Raising a lower bound a few operators at a time: the out-of-plane π electrons of the isocyanato radical with its N–C–O angle at 115°

The isocyanato radical (CNO, SMILES [N]=C=O), with its N–C–O angle set to 115°. Bond lengths in Å: N–C 1.20; C–O 1.16. We keep 3 electrons in 3 atom-centred combinations of ROHF/cc-pVDZ orbitals of the doublet, and freeze the other 18. They are 1 = p(N), 2 = p(C), 3 = p(O).

Let a_p and b_p remove an up and a down electron from orbital p, and E_pq = a_p†a_q + b_p†b_q. Then H = Σ h_pq E_pq + ½ Σ (pq|rs) (E_pq E_rs − δ_qr E_ps) is defined by these rounded integrals, with h_pq = h_qp and (pq|rs) = (qp|rs) = (rs|pq). Any others are set to zero. That can drop small repulsion integrals, apart from their mean field, which we add to h. With that and the rounding, this H is only a model of the active space. Energies are in millihartree.
h11 = −1109, h22 = −1186, h33 = −1398, h12 = −181, h13 = 12, h23 = −188
(11|11) = 732, (11|22) = 377, (11|33) = 256, (22|22) = 665, (22|33) = 392, (33|33) = 816
(12|12) = 7, (23|23) = 7
(11|12) = −2, (11|13) = 8, (11|23) = −6, (22|12) = −5, (22|13) = −2, (22|23) = −4, (33|12) = −7, (33|13) = 8, (33|23) = −7

E₀ is the lowest energy of this finite-basis H for 3 electrons with total spin 1/2. ⟨H⟩ is linear in the moments γ_pq = ⟨E_pq⟩ and Γ(pq|rs) = ⟨E_pq E_rs⟩ − δ_qr γ_ps, the spin-free one- and two-electron reduced density matrices (RDMs). As H is real, we can take the state to be real, with γ_pq = γ_qp and Γ(pq|rs) = Γ(rs|pq) = Γ(qp|sr). Minimizing ⟨H⟩ over all values of the moments that meet a chosen set of necessary conditions is a semidefinite program, and gives a lower bound (the variational 2-RDM method, or bootstrap).

Our operators are the excitations E_pq, the triplet excitations M_pq = √6 b_p†a_q, the singlet pairs S_pq = b_q a_p + b_p a_q, the triplet pairs T_pq = √6 a_q a_p, the hole pairs S† and T†, and c_p = √2 a_p and c†. The square roots only clear fractions. Averaging a state over all directions of its spin leaves γ and Γ unchanged, so we always do so, for trial states too. Then γ and Γ determine the averages of our operators' products. Normal ordering gives
⟨E_pq†E_rs⟩ = δ_pr γ_qs + Γ(qp|rs)
⟨M_pq†M_rs⟩ = 3δ_pr γ_qs − Γ(qp|rs) − 2Γ(qs|rp)
⟨S_pq†S_rs⟩ = Γ(pr|qs) + Γ(ps|qr)
For holes, add 2δ_pq w_rs + 2δ_rs w_pq − δ_ps w_rq − δ_rq w_ps to each Γ(pq|rs), where w = δ − γ.

The N-representability conditions that we impose are:
- Sum rules, two for the number of electrons and one for the total spin: R = Σ γ_pp − 3, R_pq = Σ_r Γ(pq|rr) − 2γ_pq and V = Σ Γ(pq|qp) are zero.
- Box bounds: 0 ≤ γ_pp ≤ 2, 0 ≤ Γ(pp|qq) ≤ 4, and any other γ is within ±1 and Γ within ±2.
- ⟨A†A⟩ ≥ 0 for each single operator A above.
- The square O†O has ⟨O†O⟩ ≥ 0 for every real combination O of the operators in a chosen basis, so that their moment matrix ⟨A†B⟩ is positive semidefinite. It has a block for each type of operator, and the constant 1 counts as type E. Complete blocks give the P (S, T), Q (S†, T†) and G (E, M) conditions.

This H is small enough to diagonalize, so we do that first. To make a trial state, we take the main kets of the exact lowest state, and optimize and round their amplitudes. This trial state, which we don't normalize, gives an upper bound. In its kets, pq creates the singlet pair a_p†b_q† + a_q†b_p†, pp creates a_p†b_p†, and a lone p creates a_p†.
ψ = 50|33 1⟩ + 37|23 1⟩ − 30|22 3⟩ − 25|12 3⟩ − 24|11 3⟩ + 24|33 2⟩ + 21|22 1⟩ − 8|11 2⟩
Its energy is U ≈ −3055.091, and its correlation energy, counted from the determinant of its most occupied natural orbitals, is 39. The orbitals hold 0.92, 0.84 and 1.24 electrons. By the gap we mean U minus the lower bound, and by a gain or loss a rise or fall of the lower bound. We also solve with complete blocks beforehand, and use that bound and E₀ to judge our progress and decide when to stop.

We start with the operators that act only within orbitals {1, 2} or {3}:
Complete blocks: c, c†
Block E: all but E13, E23, E31 and E32
Block M: M11, M12, M21, M22, M33
Block S: all but S13 and S23
Block S†: all but S13† and S23†
Block T: T12
Block T†: T12†
The bound is then −3237.6.

At each step we look for single operators or small groups that would rule out the current minimizer, and shortlist them, mainly by cheap estimates that use ψ. We try each candidate by solving again, and keep the one that raises the bound most per operator. Those that we show or work through are picked afterwards: the winner, and a sample that favours large gains and violations. Choices are made before rounding, and ties or very near ties are broken arbitrarily. Gains, losses and computed bounds follow from the rounded gaps, so a very small gain or loss shows as zero. Moments, matrix entries, weights and other diagnostics are each rounded from unrounded values, so they can disagree in the last digits, or show as zero when small. Numbers are computed in floating point unless they are called proved. Proved bounds are rounded outwards, and the windows between them come from the printed numbers, as do percentages. By the minimizer we mean the optimal moments, taken near their analytic centre if they aren't unique.

The dual solution is a certificate: it writes ⟨H⟩ as the bound plus nonnegative terms, such as weighted squares. A term's slack is its value in ψ, so the slacks add up to the gap and show where the bound, or ψ, falls short. In a tight certificate, an operator's square can therefore have a large weight only if the operator nearly annihilates ψ. A certificate's split into squares isn't unique, so squares that we quote in different places can come from different splits.

Step 1. The gap is 182.5. We try 17 candidates, and show 9.
Slack in each block or other part of the certificate, leaving out any that rounds to zero: box bounds 60, single operators 19, E 10, M 15, S 13, S† 24, c 27, c† 15.
Terms with most slack, taking at most one from each block: 20(2 − Γ(13|22)) has 43; the square of c2 − 0.84 c3 − 0.56 c1 with weight 147 has 27.
(a) The minimizer has Γ(23|33) = 2 (0.52 in ψ; coefficient −14 in ⟨H⟩, counting every term with this moment), Γ(23|32) = −1 (0.23 in ψ; coefficient 7 in ⟨H⟩), γ22 = 1.01, γ23 = 0.83, γ33 = 1 and Γ(33|33) = 0. For O = E32 − 0.8 E33,
⟨O†O⟩ = [γ22 + Γ(23|32)] + 0.64[γ33 + Γ(33|33)] − 1.6[γ23 + Γ(23|33)] = 0.01 + 0.64 − 4.53 = −3.88, against 0.22 in ψ.
Adding E32 gains 19.2.
(b) The minimizer has Γ(22|23) = −2 (0.26 in ψ; coefficient −8 in ⟨H⟩), Γ(22|22) = 0.10 and Γ(22|33) = 1.01. For O = S22† + S23†,
⟨O†O⟩ = [4 − 4γ22 + 2Γ(22|22)] + [2 − γ22 − γ33 + Γ(22|33) + Γ(23|32)] + 2[2Γ(22|23) − 2γ23] = 0.16 + 0.00 − 11.32 = −11.16, against 0.2 in ψ.
Adding S23† gains 13.6.
(c) The minimizer has Γ(13|33) = −1.01 (0.08 in ψ; coefficient 16 in ⟨H⟩), Γ(11|33) = 0.99 and Γ(13|31) = 0.08. For O = S33 + 0.8 S13,
⟨O†O⟩ = 2Γ(33|33) + 0.64[Γ(11|33) + Γ(13|31)] + 3.2Γ(13|33) = 0.00 + 0.68 − 3.23 = −2.55, against 1.6 in ψ.
Adding S13 gains 37.7.
Gains from other candidates: E13 → 33.9; E31 → 33.9; M23 → 28.6; M31 → 23.2; S23 → 12.0; T13 and T23 → 0.0.
We keep S13, which takes a singlet pair from p(N) and p(O).

If a square averages to −v at the minimizer, forcing it up to zero should raise the bound by about kv²/2, where k is its stiffness. A new operator often gains more than that, since it allows other squares too. One extra solve gives the stiffness of every square: 1/k = gᵀ(∇²Φ)⁻¹g, where g is the gradient of that average with respect to the independent moments, and Φ = −μ Σ log det is the interior-point solver's barrier, summed over the blocks and scalar inequalities, at the central path's point with μ = gap/200. These estimates can be a poor guide, so we leave them out at steps where box bounds account for much of the gap.

Step 2. The gap is 144.8. We try 13 candidates, and show 7.
(a) The minimizer has Γ(23|33) = 2 (0.52 in ψ; coefficient −14 in ⟨H⟩), Γ(23|32) = −0.99 (0.23 in ψ; coefficient 7 in ⟨H⟩), γ22 = 0.99, γ23 = 0.83, γ33 = 1.01 and Γ(33|33) = 0.02. For O = E32 − 0.8 E33,
⟨O†O⟩ = [γ22 + Γ(23|32)] + 0.64[γ33 + Γ(33|33)] − 1.6[γ23 + Γ(23|33)] = 0.00 + 0.66 − 4.53 = −3.87, against 0.22 in ψ.
Adding E32 would give the enlarged matrix the lowest eigenvalue −3.7, whose eigenvector's square has stiffness 5.2, which suggests a gain of 36. It gains 21.2.
(b) The minimizer has Γ(22|23) = −2 (0.26 in ψ; coefficient −8 in ⟨H⟩), Γ(22|22) = 0.09 and Γ(22|33) = 0.99. For O = S22† + S23†,
⟨O†O⟩ = [4 − 4γ22 + 2Γ(22|22)] + [2 − γ22 − γ33 + Γ(22|33) + Γ(23|32)] + 2[2Γ(22|23) − 2γ23] = 0.22 + 0.00 − 11.32 = −11.10, against 0.2 in ψ.
Adding S23† would give eigenvalue −6.0 and stiffness 1.7, so we expect 31. It gains 11.5.
(c) For O = E23 − 0.8 E33,
⟨O†O⟩ = [γ33 + Γ(23|32)] + 0.64[γ33 + Γ(33|33)] − 1.6Γ(23|33) = 0.02 + 0.66 − 3.20 = −2.52, against 1.8 in ψ.
Adding E23 would give eigenvalue −2.7 and stiffness 5.4, so we expect 20. It gains 17.0.
Gains from other candidates: M23 → 14.3; S23 → 12.5; S13† → 3.3; T13† → 1.6.
We keep E32, which moves an electron from p(C) to p(O).

Step 3. The gap is 123.6. We try 13 candidates, and show 7.
Terms with most slack: the square of c2 − 0.82 c3 − 0.57 c1 with weight 123 has 21; the square of S33† + 0.2 S22† + 0.06 S12† − 0.03 S11† with weight 51 has 19.
The off-diagonal moments that lower the minimizer's energy most, relative to ψ, are γ23 = 0.82 (0.73 in ψ; coefficient −376 in ⟨H⟩) and γ12 = 0.574 (0.557 in ψ; coefficient −362 in ⟨H⟩).
The minimizer has Γ(22|23) = 0.71 (0.26 in ψ; coefficient −8 in ⟨H⟩), Γ(22|22) = 0.09, Γ(22|33) = 0.99 and Γ(23|32) = −0.12. For O = S22 − 0.8 S23,
⟨O†O⟩ = 2Γ(22|22) + 0.64[Γ(22|33) + Γ(23|32)] − 3.2Γ(22|23) = 0.18 + 0.56 − 2.27 = −1.53, against 0.33 in ψ.
Adding S23 would give eigenvalue −1.0 and stiffness 4.0, so we expect 2.0. It gains 28.3.
Other candidates:
add | lowest eigenvector of the enlarged matrix | eigenvalue −v | eigenvector's square in ψ | k | kv²/2 | gain
E23 | 0.6 E23 − 0.5 E22 + 0.4 E33 − 0.3 E11 + … | −1.0 | 0.29 | 130 | 65 | 79.0
M13 | 0.8 M12 − 0.6 M13 − 0.2 M11 − 0.2 M22 + … | −1.3 | 0.24 | 1.8 | 1.5 | 20.1
M31 | 0.7 M22 + 0.5 M11 + 0.4 M31 + 0.3 M12 + … | −0.26 | 0.65 | 0.54 | <0.1 | 0.6
M32 | 0.7 M32 + 0.4 M12 − 0.3 M33 + 0.3 M22 + … | −1.9 | 0.62 | 6.4 | 12 | 52.2
S23† | 0.8 S33† + 0.6 S23† − 0.1 S12† − 0.06 S11† + … | −1.3 | 0.05 | 14 | 12 | 108.3
T13 | 0.8 T12 − 0.6 T13 | −1.6 | 0.10 | 8.8 | 11 | 12.0
We keep S23†, which puts a singlet pair into p(C) and p(O). The operator S23† + 0.8 S22† puts an electron into the bonding combination of p(O) and p(C), φ3 + 0.8φ2 (where φ_p is orbital p), which already holds 1.79 electrons. So its square averages to only 0.17 in ψ, against 1.0 for S23† alone. The new certificate has S23† in the square of S33† + 0.8 S23† + 0.48 S22† + 0.08 S12†, with weight 85.

Step 4. The gap is 15.31. We try 14 candidates, and show 9.
(a) The minimizer has γ13 = −0.09 (0.03 in ψ; coefficient 24 in ⟨H⟩) and Γ(13|31) = −0.92 (−0.80 in ψ; coefficient 0 in ⟨H⟩). For A = S13† and B = S11†,
⟨A†A⟩ = 2 − γ11 − γ33 + Γ(11|33) + Γ(13|31) = 0
⟨A†B⟩ = −2γ13 + 2Γ(11|13) = 0.33, ⟨B†B⟩ = 4 − 4γ11 + 2Γ(11|11) = 0.51
So O = A − 0.5B has ⟨O†O⟩ = −0.20, against 0.10 in ψ.
Adding S13† would give eigenvalue −0.30 and stiffness 110, so we expect 5.0. It gains 8.09.
(b) The minimizer has γ13 = −0.09 (0.03 in ψ; coefficient 24 in ⟨H⟩) and Γ(13|31) = −0.92 (−0.80 in ψ; coefficient 0 in ⟨H⟩). For A = E31, B = E32 and C = E33,
⟨A†A⟩ = γ11 + Γ(13|31) = 0.02
⟨A†B⟩ = γ12 + Γ(13|32) = 0.21, ⟨B†B⟩ = γ22 + Γ(23|32) = 1.19
⟨A†C⟩ = γ13 + Γ(13|33) = −0.09, ⟨B†C⟩ = γ23 + Γ(23|33) = 1.25, ⟨C†C⟩ = γ33 + Γ(33|33) = 1.62
So O = A − 0.6B + 0.5C has ⟨O†O⟩ = −0.24, against 0.082 in ψ.
Adding E31 would give eigenvalue −0.20 and stiffness 230, so we expect 4.6. It gains 4.90.
(c) The minimizer has Γ(22|23) = 0.34 (0.26 in ψ; coefficient −8 in ⟨H⟩), Γ(22|22) = 0.21 (0.25 in ψ), Γ(12|22) = 0.285 (0.255 in ψ; coefficient −10 in ⟨H⟩), Γ(11|22) = 0.73, Γ(12|21) = 0.22, Γ(12|23) = 0.29, Γ(13|22) = −0.25, Γ(22|33) = 0.86 and Γ(23|32) = 0.30. For O = S22 − 0.5 S12 − 0.5 S23,
⟨O†O⟩ = 2Γ(22|22) + 0.25[Γ(11|22) + Γ(12|21)] + 0.25[Γ(22|33) + Γ(23|32)] − 2Γ(12|22) − 2Γ(22|23) + 0.5[Γ(12|23) + Γ(13|22)] = 0.42 + 0.24 + 0.29 − 0.57 − 0.68 + 0.02 = −0.28, against 0.016 in ψ.
Adding S23 would give eigenvalue −0.32 and stiffness 89, so we expect 4.6. It gains 5.62.
Gains from other candidates: E23 → 2.07; M13 → 3.32; M23 → 0.14; M31 → 0.79; T13 → 0.02; T13† and T23† → 1.04.
We keep S13†, which puts a singlet pair into p(N) and p(O). To see why S13† and S22† go together, note that S13†|22 3⟩ = −0.5 S22†|33 1⟩. These kets have amplitudes −30 and 50 in ψ, so they cancel in S13† − 0.3 S22†. Its square averages to 0.017 in ψ, against 0.14 for S13† alone. The new certificate has S13† in the square of S13† − 0.22 S22† + 0.1 S12† + 0.08 S33† + …, with weight 109.

Step 5. The gap is 7.22. We try 9 candidates, and show 7.
Slack by part: E 3.4, S 1.4, S† 2.4.
Terms with most slack: the square of E33 + 0.59 E22 − 0.41 E32 − 1.26 + … with weight 341 has 3.4; the square of S13† + 0.83 S23† + 0.65 S22† + 0.56 S12† + … with weight 38 has 1.8; the square of S11 − 0.95 S12 + 0.47 S22 + 0.23 S13 + … with weight 59 has 1.3.
(a) The minimizer has γ12 = 0.60 (0.56 in ψ; coefficient −362 in ⟨H⟩) and Γ(11|22) = 0.68 (0.63 in ψ). For A = M12, B = M11, C = M13 and D = M33,
⟨A†A⟩ = 3γ22 − 2Γ(11|22) − Γ(12|21) = 1.083
⟨A†B⟩ = 3γ12 − 3Γ(11|12) = 1.083, ⟨B†B⟩ = 3γ11 − 3Γ(11|11) = 2.38
⟨A†C⟩ = 3γ23 − 2Γ(11|23) − Γ(12|31) = 1.063, ⟨B†C⟩ = 3γ13 − 3Γ(11|13) = −0.27, ⟨C†C⟩ = 3γ33 − 2Γ(11|33) − Γ(13|31) = 2.31
⟨A†D⟩ = −Γ(12|33) − 2Γ(13|32) = −0.16, ⟨B†D⟩ = −Γ(11|33) − 2Γ(13|31) = 0.60, ⟨C†D⟩ = −3Γ(13|33) = −0.10, ⟨D†D⟩ = 3γ33 − 3Γ(33|33) = 2.14
So O = A − 0.5B − 0.5C + 0.2D has ⟨O†O⟩ = −0.10, against 0.15 in ψ.
Adding M13 would give eigenvalue −0.13 and stiffness 120, so we expect 1.0. It gains 0.78.
(b) The minimizer has Γ(13|32) = −0.26 (−0.36 in ψ; coefficient 0 in ⟨H⟩) and γ12 = 0.60 (0.56 in ψ; coefficient −362 in ⟨H⟩). For A = E31, B = E32 and C = E33,
⟨A†A⟩ = γ11 + Γ(13|31) = 0.11
⟨A†B⟩ = γ12 + Γ(13|32) = 0.34, ⟨B†B⟩ = γ22 + Γ(23|32) = 1.09
⟨A†C⟩ = γ13 + Γ(13|33) = 0.05, ⟨B†C⟩ = γ23 + Γ(23|33) = 1.19, ⟨C†C⟩ = γ33 + Γ(33|33) = 1.67
So O = A − 0.7B + 0.5C has ⟨O†O⟩ = −0.20, against 0.056 in ψ.
Adding E31 would give eigenvalue −0.14 and stiffness 95, so we expect 0.93. It gains 2.30.
Gains from other candidates: E23 → 1.86; M31 → 0.00; M32 → 0.94; S23 → 4.82; T13† and T23† → 0.89.
We keep S23, which takes a singlet pair from p(C) and p(O). Note that S23|23 1⟩ = S33|33 1⟩ and S23|12 3⟩ = −0.5 S33|33 1⟩. In ψ, |23 1⟩, |12 3⟩ and |33 1⟩ have amplitudes 37, −25 and 50, so they cancel in S23 − 0.99 S33. Its square averages to 0.081 in ψ, against 1.0 for S23 alone. The new certificate has S23 in the square of S23 − 0.77 S33 − 0.39 S22 − 0.22 S13 + …, with weight 76.

Step 6. The gap is 2.400. We try 6 candidates, and show 5.
Slack by part: S 1.19, S† 1.21.
add | eigenvector | −v | in ψ | k | kv²/2 | gain
E13 | 0.5 E22 + 0.5 E13 + 0.4 E32 − 0.3 E21 + … | −0.00024 | 0.0030 | 690000 | 0.020 | 0.041
E13, E23 | 0.8 E13 − 0.5 E12 + 0.2 E23 − 0.2 E21 + … | −0.00060 | 0.0053 | 300000 | 0.054 | 0.065
M13, M23, M31, M32 | 0.5 M32 − 0.5 M23 + 0.4 M22 + 0.3 M12 + … | −0.012 | 0.012 | 11000 | 0.79 | 0.978
M13, M23, M32 | 0.6 M23 − 0.5 M22 − 0.4 M32 + 0.3 M33 + … | −0.0058 | 0.019 | 8900 | 0.15 | 0.181
M23, M31, M32 | 0.7 M32 + 0.5 M22 − 0.3 M31 − 0.3 M21 + … | −0.00082 | 0.017 | 10000 | 0.003 | 0.004
We keep M13, M23, M31 and M32. The new certificate has M13 in the square of M32 + 0.91 M22 − 0.81 M23 + 0.6 M12 − 0.45 M13 + …, with weight 36, and its cross terms with M13 supply −59 of the coefficient −376 of γ23 in ⟨H⟩.

With 9 operators added, the bound is −3056.513 and the gap is 1.422. We stop here, because little is left to gain in this way.

Completing every block, which gives all of P, Q and G, would leave a gap of 1.422. Adding the T1 and T2 conditions as well, ⟨O†O + OO†⟩ ≥ 0 for every cubic O, would leave 0.045.

To see which of the first 5 choices still matter, we take each out of the final basis in turn:
operators | gain when added | loss if removed now
S13 | 37.7 | 0.605
E32 | 21.2 | 0.000
S23† | 108.3 | 6.20
S13† | 8.09 | 1.159
S23 | 4.82 | 1.64

Every eigenstate is also stationary, with ⟨[H, E_pq]⟩ = 0, which is linear in the same moments. For example, [E_pq, E_rs] = δ_qr E_ps − δ_ps E_rq gives
⟨[H, E13]⟩ = −12γ11 + 188γ12 + 289γ13 − 181γ23 + 12γ33 − 8Γ(11|11) + 6Γ(11|12) + 476Γ(11|13) + 2Γ(11|22) − 2Γ(11|23) + 5Γ(12|13) + 4Γ(12|22) + 5Γ(12|31) + 7Γ(12|33) − 15Γ(13|22) + Γ(13|23) + Γ(13|32) − 560Γ(13|33) − 5Γ(22|23) − 2Γ(22|33) − 7Γ(23|33) + 8Γ(33|33).
This is what the most violated of these conditions would have gained at step 2, where the gap was 144.8 and our choice gained 21.2:
condition | value at the minimizer | gain
⟨[H, E12]⟩ = 0 | 19 | 0.0
⟨[H, E13]⟩ = 0 | −45 | 0.3
⟨[H, E23]⟩ = 0 | −990 | 8.7
Imposing them for all p and q gains 8.9 at that step, 0.000 with the final basis, and 0.000 with complete blocks.

A cheaper search takes the candidate with the highest score per operator at each step, without trying the others. Let −v be the lowest eigenvalue that the candidate's block would have at the minimizer, and s the average in ψ of that eigenvector's square. To offset the factors √6, we divide the violations in blocks M, T and T† by 3 before comparing them. From the same start, each score picks up to 9 operators, and stops sooner if it finds no candidate that fits. These are its picks, and the gap after each:
By the violation v: S23† → 168.9; S13† → 132.5; S23 → 19.07; S13 → 2.400; M13, M23, M31 and M32 → 1.422.
By the relative violation v/(v + s): E32 → 163.3; M32 → 83.5; S23† → 24.78; S13† → 17.50; S23 → 11.59; S13 → 2.400; M13, M23 and M31 → 1.422.
By their product v²/(v + s): S23† → 168.9; S13† → 132.5; S23 → 19.07; S13 → 2.400; M13, M23, M31 and M32 → 1.422.
The search above left 1.422 after 9 operators.

For a proof in whole numbers, we take the conditions that we chose, and leave out operators or split blocks wherever that loses little. We then search for whole numbers near their sum-of-squares certificate for 20⟨H⟩, by lattice reduction and simulated annealing, having found nothing good enough for 10⟨H⟩. Each Gram matrix Z below is given by its lower triangle. It is positive semidefinite, since in Gaussian elimination no pivot is negative, and a zero pivot has only zeros beside it, and so Σ Z_AB ⟨A†B⟩ ≥ 0.

M32: 735
M22: 661 595
M23: −588 −530 476
M12: 404 364 −324 225
M21: −314 −282 252 −170 137
M31: −314 −282 252 −170 137 137
M33: −314 −283 255 −173 135 135 137
M13: −306 −276 248 −170 130 130 133 130
Pivots: 735, 0.55, 3.0, 2.0, 0.12, 0, 0, 0.03

S11: 1935
S22: −355 1163
S13: −149 −810 713
S33: 131 −391 183 670
S23: 124 105 −26 −590 598
S12: −776 −145 215 282 −325 506
Pivots: 1935, 1098, 63, 419, 0.21, 0.49

S33†: 2204
S11†: 64 1171
S12†: −363 840 724
S22†: −456 135 302 455
S23†: 508 −184 −135 128 349
S13†: −288 −358 −248 −147 −116 282
Pivots: 2204, 1169, 45, 30, 0.22, 0.44

Sum rules: −14368 R + 1472 R11 − 336 R12 + 2348 R13 + 5562 R22 − 306 R23 + 3187 R33 − 364 V
Subtract the averages of all these from 20⟨H⟩. For example, these coefficients of 20⟨H⟩ split as follows:
γ12: −7240 = −3576 (M) − 4336 (S†) + 672 (sum rules)
γ23: −7520 = −6084 (M) − 2048 (S†) + 612 (sum rules)
Γ(11|13): 320 = −596 (S) − 1432 (S†) + 2348 (sum rules)
Γ(11|23): −240 = 132 (M) + 430 (S) − 496 (S†) − 306 (sum rules)
Γ(12|22): −200 = −492 (M) − 580 (S) + 1208 (S†) − 336 (sum rules)
Γ(12|33): −280 = 340 (M) − 52 (S) − 232 (S†) − 336 (sum rules)
Γ(22|23): −160 = −786 (M) + 420 (S) + 512 (S†) − 306 (sum rules)
Γ(23|32): 140 = −79 (M) + 598 (S) + 349 (S†) − 728 (sum rules)
Γ(23|33): −280 = 354 (M) − 2360 (S) + 2032 (S†) − 306 (sum rules)
The remainder is −61134 + Γ(22|22), which by the box bounds is at least −61134.
So E₀ ≥ −61134/20. The computed bound was −3056.513, so this shorter proof gives up 0.187.

With the trial state, we have proved −3056.700 ≤ E₀ ≤ −3055.090, a window of 1.610, or 4.1% of ψ's correlation energy. Our earlier diagonalization gave E₀ ≈ −3055.136, so the lower bound is off by 1.564 and the upper by 0.046.